80 spins with all-to-all anisotropic exchange: bounds from sums of squares

80 spins ½ in a fully symmetric state have ferromagnetic couplings along x and ferromagnetic ones along y, in a field (15, 0, 150). On the 81 states of S = 40, with [S_x, S_y] = iS_z,
H = −S_x² − 3 S_y² − 15 S_x − 150 S_z.
Bound the lowest eigenvalue E.

Bounds are rounded outwards (lower ones down, upper ones up). Gaps and percentages come from the printed numbers, unless stated otherwise.

A coherent state along the unit vector n has ⟨S_x²⟩ = 1580 n_x² + 20, so ⟨H⟩ = −1580 n_x² − 4740 n_y² − 600 n_x − 6000 n_z − 80. At n = (0.095, √0.590286, 0.633), E ≤ −6747.215. At the unrounded minimum the curvatures of ⟨H⟩/S are 135.614 and 163.025, so harmonic fluctuations would lower its −6747.2152 by (√163.025 − √135.614)²/4, to −6747.5304 (uncertified). With m the projection on the unrounded best n, the states m = 39 and 38 lie 149 and 297 above m = 40, and |⟨40|H|38⟩| ≈ 9.75. Mixing m ≥ 38 gives E ≤ −6747.5372, m ≥ 36 gives E ≤ −6747.5443 and m ≥ 32 gives E ≤ −6747.5444.

Berezin–Lieb. H is an integral over coherent-state projectors, which resolve the identity, of a function found by S_x → 41 n_x and S_x² → 41·41.5 n_x² − 20.5. So E is at least that function's minimum on the sphere. The function is −1701.5 n_x² − 5104.5 n_y² − 615 n_x − 6150 n_z + 82. Adding 5104.5 (n² − 1) and completing squares, E ≥ 82 − 5104.5 − 307.5²/3403 − 3075²/5104.5 ≥ −6902.696.

Real squares. Adding 3 times the Casimir S_x² + S_y² + S_z² = 1640 gives H + 4920 = 2 S_x² + 3 S_z² − 15 S_x − 150 S_z. Completing each square, E ≥ −4920 − 7.5²/2 − 75²/3 ≥ −6823.125. Equality would need the sharp values S_x = 3.75 and S_z = 25, against ΔS_x ΔS_y ≥ |⟨S_z⟩|/2 = 12.5.

Complex squares are positive too, and bring in the commutators:
A = 2.0003 S_x + 0.024 iS_y − 7.497, A†A = 4.00120009 S_x² + 0.000576 S_y² − 29.9924982 S_x − 0.0480072 S_z + 56.205009,
B = 3.0003 S_z − 0.006 iS_y − 74.988, B†B = 0.000036 S_y² + 9.00180009 S_z² − 0.0180018 S_x − 449.9729928 S_z + 5623.200144.
With 3.0003 times the Casimir,
H + 4920.492 = 2.0003 S_x² + 0.0003 S_y² + 3.0003 S_z² − 15 S_x − 150 S_z = A†A/2.0003 + B†B/3.0003 + r S_y² − 7.497²/2.0003 − 74.988²/3.0003,
where r = 0.0003 − 0.024²/2.0003 − 0.006²/3.0003 ≈ 4.4×10⁻⁸ > 0. So E ≥ −4920.492 − 7.497²/2.0003 − 74.988²/3.0003 ≥ −6822.803.

Diagonalization gives E ≤ −6747.544457, which is about 0.329 below the best coherent state's −6747.2152. Gaps are shares of that 0.329. The ground state's unrounded moments give ⟨A†A/2.0003⟩ ≈ 37, ⟨B†B/3.0003⟩ ≈ 38 and ⟨r S_y²⟩ ≈ 4.2×10⁻⁵. The harmonic estimate is too high by 4.3%. The best sums of squares of polynomials of degree d in the spin give these bounds, beside the (uncertified) moments of their dual solutions. Each row has its own certificate, which isn't printed, so d = 1 can beat the rounded squares above.
d | operators | E ≥ | gap | ⟨S_x²⟩ | ⟨S_y²⟩ | ⟨S_z²⟩ | ⟨S_x⟩ | ⟨S_z⟩ | time
1 | 4 | −6822.802354 | 22875% | 14.20 | 1001.14 | 624.66 | 3.75 | 24.99 | 20 ms
2 | 9 | −6747.677447 | 40% | 33.16 | 951.72 | 655.12 | 3.83 | 25.35 | 70 ms
3 | 16 | −6747.547078 | 0.80% | 33.42 | 952.02 | 654.55 | 3.83 | 25.34 | 0.2 s
4 | 25 | −6747.544470 | 0.0040% | 33.43 | 952.04 | 654.53 | 3.83 | 25.34 | 0.5 s
exact | – | −6747.544458 | – | 33.43 | 952.04 | 654.53 | 3.83 | 25.34 | –

For other spins, with the linear terms multiplied by S/40, the energy, that scale and each method's gap are below. The row S = 40 uses the figures above, and the others unrounded ones.
S | E ≤ | scale | Berezin–Lieb | real squares | d = 1 | d = 2
10 | −430.388 | 0.183 | 22389% | 10162% | 10005% | 113%
20 | −1698.176 | 0.196 | 40299% | 19173% | 19015% | 84%
40 | −6747.544 | 0.329 | 47159% | 22973% | 22875% | 40%
80 | −26900.983 | 0.606 | 50739% | 25016% | 24962% | 20%